The Ising ferromagnet in a field on the square lattice with third neighbours, from its Lee–Yang zeros

The infinite square lattice with third neighbours has a site at each integer (r₁,r₂). Bonds join sites that differ by (1,0), (0,1), (2,0) or (0,2). Relative to all spins up, each bond of unlike spins has weight u = e^(−2βJ) = 4/5, and each down spin z = e^(−2βh) = 1/2. Bound p = lim (ln Z)/N per site.

Bounds, including that on the zeros' angle, are rounded outwards (lower ones down, upper ones up). Gaps come from the printed numbers.

By Lee and Yang all zeros lie at z = e^(iθ), so p is the mean of g(x) = ½ ln(1/4 + (1/2)x) over x = 2 − 2cos θ in [0, 4], and g's derivatives alternate in sign. The cluster expansion p = Σ bₖzᵏ gives cₖ = ⟨cos kθ⟩ = −k bₖ, and then ⟨x⟩ = 2 − 2c₁, ⟨x²⟩ = 6 − 8c₁ + 2c₂, and so on.

A cell has one site of coordination 8, four bonds, two triangles and six four-rings. Expanding the density of down spins on Weitz's tree of self-avoiding walks gives:
b₁ = u⁸, so c₁ ≈ −0.1678
b₂ = 4u¹⁴ − (9/2)u¹⁶, so c₂ ≈ −0.09852
b₃ = 2u¹⁸ + 22u²⁰ − 58u²² + (103/3)u²⁴, so c₃ ≈ −0.07152
b₄ = 2u²² + 32u²⁴ + 92u²⁶ − 602u²⁸ + 802u³⁰ − (1305/4)u³², so c₄ ≈ −0.05534
b₅ = 2u²⁶ + 69u²⁸ + 248u³⁰ − 111u³² − 5068u³⁴ + 12601u³⁶ − 11238u³⁸ + (17486/5)u⁴⁰, so c₅ ≈ −0.04435
b₆ = 6u³⁰ + 152u³² + 790u³⁴ + 413u³⁶ − 7296u³⁸ − 30399u⁴⁰ + (466450/3)u⁴² − 238933u⁴⁴ + 160234u⁴⁶ − (80901/2)u⁴⁸, so c₆ ≈ −0.03595

For k = 0, 1, …, the moments mₖ = ⟨xᵏ⟩ begin 1, 912322/390625, then about 7.14514, 23.9940, 84.3073, 304.240. The means of (4 − x)xᵏ begin 650178/390625, then about 2.19703, 4.58656, 11.6688, 32.9896. These means, and the rules and series below, use the unrounded cₖ.

A Gauss, Radau or Lobatto rule replaces the spectrum by a few weighted nodes with the same moments up to order K, fixing none, one or both ends of x's range as nodes. The others are the roots of a polynomial that is orthogonal under the weight which vanishes at those ends. The rule integrates a Hermite interpolant of g, whose remainder has one sign, so rules with a node at 0 give lower bounds and the others upper bounds.
K = 1: Lobatto gives 0.4161 g(0) + 0.58389 g(4) ≈ −0.2884 + 0.2367, so p ≥ −0.052.
   Gauss gives g(2.336), so p ≤ 0.175.
K = 2: Radau gives 0.23658 g(0) + 0.76342 g(3.0593) ≈ −0.164 + 0.220, so p ≥ 0.056.
   Radau gives 0.6211 g(1.320) + 0.3789 g(4) ≈ −0.029 + 0.154, so p ≤ 0.125.
K = 3: Lobatto gives 0.1530 g(0) + 0.5503 g(2.088) + 0.2967 g(4) ≈ −0.106 + 0.071 + 0.120, so p ≥ 0.085.
   Gauss, from the roots of x² − 4.3222x + 2.9496, gives 0.4335 g(0.8493) + 0.5665 g(3.473) ≈ −0.0853 + 0.1944, so p ≤ 0.110.
K = 4: Radau, from the roots of x² − 5.107x + 5.350, gives 0.10614 g(0) + 0.4224 g(1.472) + 0.4715 g(3.635) ≈ −0.0736 − 0.0030 + 0.1712, so p ≥ 0.0946.
   Radau, from the roots of x² − 3.32910x + 1.63872, gives 0.32410 g(0.60059) + 0.44255 g(2.7285) + 0.23335 g(4) ≈ −0.0968 + 0.1060 + 0.0946, so p ≤ 0.1038.

Gaps are relative to the last row's midpoint, p ≈ 0.100.
K | p ≥ | p ≤ | gap/p
5 | 0.0981 | 0.1018 | 3.7%
6 | 0.0995 | 0.1011 | 1.6%
These rules and 6 exact moments took 0.9 s. Up to K = 1 the lower rules don't beat the trivial p ≥ 0. The cluster expansion begins with about 0.08389 + 0.01231 + 0.002980 + 0.0008647 ≈ 0.1000. Over a range of z, until the bounds grow wide, K = 6 gives:
z | p ≥ | p ≤
1/10 | 0.017295 | 0.017296
1/4 | 0.045450 | 0.045465
1/2 | 0.0995 | 0.1011
3/4 | 0.157 | 0.178

The magnetization is M = ⟨(3/4)/(1/4 + (1/2)x)⟩. That function's derivatives have the opposite signs, so the K = 6 rules swap sides and give 0.746 ≤ M ≤ 0.767. The lowest node of the upper rule for p, x = 0.360, proves that zeros come within 0.610 radians of z = 1.